Freezing one spin at a time: a lower bound for an 11-site piece of the triangular lattice in the attractive Hubbard model

The sites, with one orbital each, lie on a triangular grid:

   1   2
 3   4   5   6   7
           8       9
            10  11

The 15 nearest-neighbour bonds are 1–2, 3–4–5–6–7, 10–11, 1–3, 1–4, 2–4, 2–5, 5–8, 6–8, 7–9, 8–10 and 9–11. The Hamiltonian is H = −t Σ hᵢⱼ + U Σ nᵢ↑nᵢ↓, where hᵢⱼ = Σσ (c†ᵢσ cⱼσ + h.c.) hops along a bond. Here t = 1 and U = −4, so energies are in units of t.

We bound E₀, the lowest energy of this finite lattice model with six electrons, from below using only 11×11 matrices.

Bounds are rounded outwards (lower ones down, upper ones up), unless marked “about”. Gaps and percentages come from the printed numbers.

The one-electron levels are −3.136, −2.190, −1.386, −1, −0.276, 0.511, 1 (twice), 1.548, 1.928 and 2, so six free electrons close a shell below a gap of 0.386. Minimizing the one-body part and the interaction separately gives about −25.42. From above, the best determinant found gives −17.627 and a Lanczos vector of spin 0 over 27,225 determinants gives E₀ ≤ −19.032, a correlation energy of 1.405.

Every multiplet has a state with three electrons of each spin. Write H = H↑ + H↓, where H↑ has the up spins' one-body terms and half of the interaction. The down electrons don't move in H↑ (a Falicov–Kimball model), so its minimum is found by freezing them on three sites, lowering those by 2, and filling the lowest three levels. H↓ has the same minimum. There are 165 patterns, in 95 symmetry classes, and all were bounded in interval arithmetic in <0.01 s. These are the lowest eight and the highest two. A bond is cut if just one of its ends holds a frozen electron.

frozen on | equivalent patterns | bonds cut | moving electrons there | energy ≥
{4, 8, 9} | 2 | 9 | 1.98 | −9.7847
{4, 6, 9} | 2 | 9 | 1.98 | −9.7341
{1, 5, 9} | 2 | 9 | 1.96 | −9.6869
{4, 7, 8} | 2 | 9 | 2.03 | −9.6832
{1, 8, 9} | 2 | 8 | 1.92 | −9.6827
{1, 6, 9} | 2 | 8 | 1.93 | −9.6386
{4, 5, 9} | 2 | 8 | 1.88 | −9.6371
{2, 8, 9} | 2 | 8 | 1.93 | −9.6081
{1, 3, 4} | 1 | 3 | 1.32 | −8.6978
{1, 2, 4} | 1 | 4 | 1.34 | −8.6711

With {4, 8, 9} frozen, the filled levels are −3.969, −3.138 and −2.678, and the next is −1.136. No pattern cuts more than its nine bonds. Before rounding, the filled levels add up to the table's first energy, so E₀ ≥ 2×(−9.7847) = −19.5694. That closes 92% of the distance from −25.42 to the upper bound and leaves 38% of the correlation energy.

Nothing yet makes the frozen and the moving electrons share one density, as the two spins do at Sᶻ = 0 in any multiplet. Adding Σ wᵢ(nᵢ↑ − nᵢ↓) to H↑ and subtracting it from H↓ leaves H unchanged, and keeps the halves mirror images. A moving electron now pays wᵢ and a frozen one −wᵢ. The table gives mean densities per spin and site for the pattern above, each rounded on its own, and tuned values of w, with w₁ = 0.

equivalent sites | frozen | moving | trial state | w
1 | 0 | 0.15 | 0.29 | 0
2 | 0 | 0.13 | 0.19 | 0.1
3 | 0 | 0.10 | 0.14 | 0.25
4 | 1 | 0.56 | 0.35 | −0.16
5 | 0 | 0.18 | 0.30 | −0.04
6, 8 | 1/2 | 0.40 | 0.34 | −0.02
7, 10 | 0 | 0.10 | 0.15 | 0.35
9, 11 | 1/2 | 0.44 | 0.38 | 0.08

lowest patterns now | bonds cut | filled levels' sum ≥ | Σw over the pattern | energy ≥
{4, 8, 9} | 9 | −9.7306 | −0.1 | −9.6306
{4, 7, 8} | 9 | −9.4589 | 0.17 | −9.6289
{1, 5, 7} | 9 | −9.3182 | 0.31 | −9.6282
{1, 5, 9} | 9 | −9.5881 | 0.04 | −9.6281
{3, 5, 7} | 8 | −9.0680 | 0.56 | −9.6280
{2, 8, 9} | 8 | −9.4677 | 0.16 | −9.6277

So E₀ ≥ 2×(−9.6306) = −19.2612, and the gap shrinks by 57%, to 16% of the correlation energy. For other U and electron numbers N the same steps give:

U | N | a lowest pattern at w = 0 | bonds cut | E₀ ≥ | with tuned w | E₀ ≤ (determinant)
0.5 | 6 | {3, 7, 10} | 6 | −13.192 | −13.029 | −12.982
2 | 6 | {3, 7, 10} | 6 | −12.662 | −12.201 | −11.733
4 | 6 | {3, 7, 10} | 6 | −12.206 | −11.591 | −10.460
8 | 6 | {3, 7, 9} | 4 | −11.826 | −11.066 | −8.711
16 | 6 | {3, 7, 9} | 4 | −11.547 | −10.695 | −7.563
−4 | 2 | {4} | 4 | −7.745 | −7.483 | −7.025
−4 | 4 | {4, 6} | 7 | −14.089 | −13.778 | −12.657
−4 | 8 | {4, 6, 9, 10} | 11 | −24.618 | −24.380 | −22.415
−4 | 10 | {2, 3, 6, 9, 10} | 12 | −29.015 | −28.683 | −26.511
−4 | 12 | {2, 3, 5, 7, 9, 10} | 11 | −32.309 | −31.916 | −29.881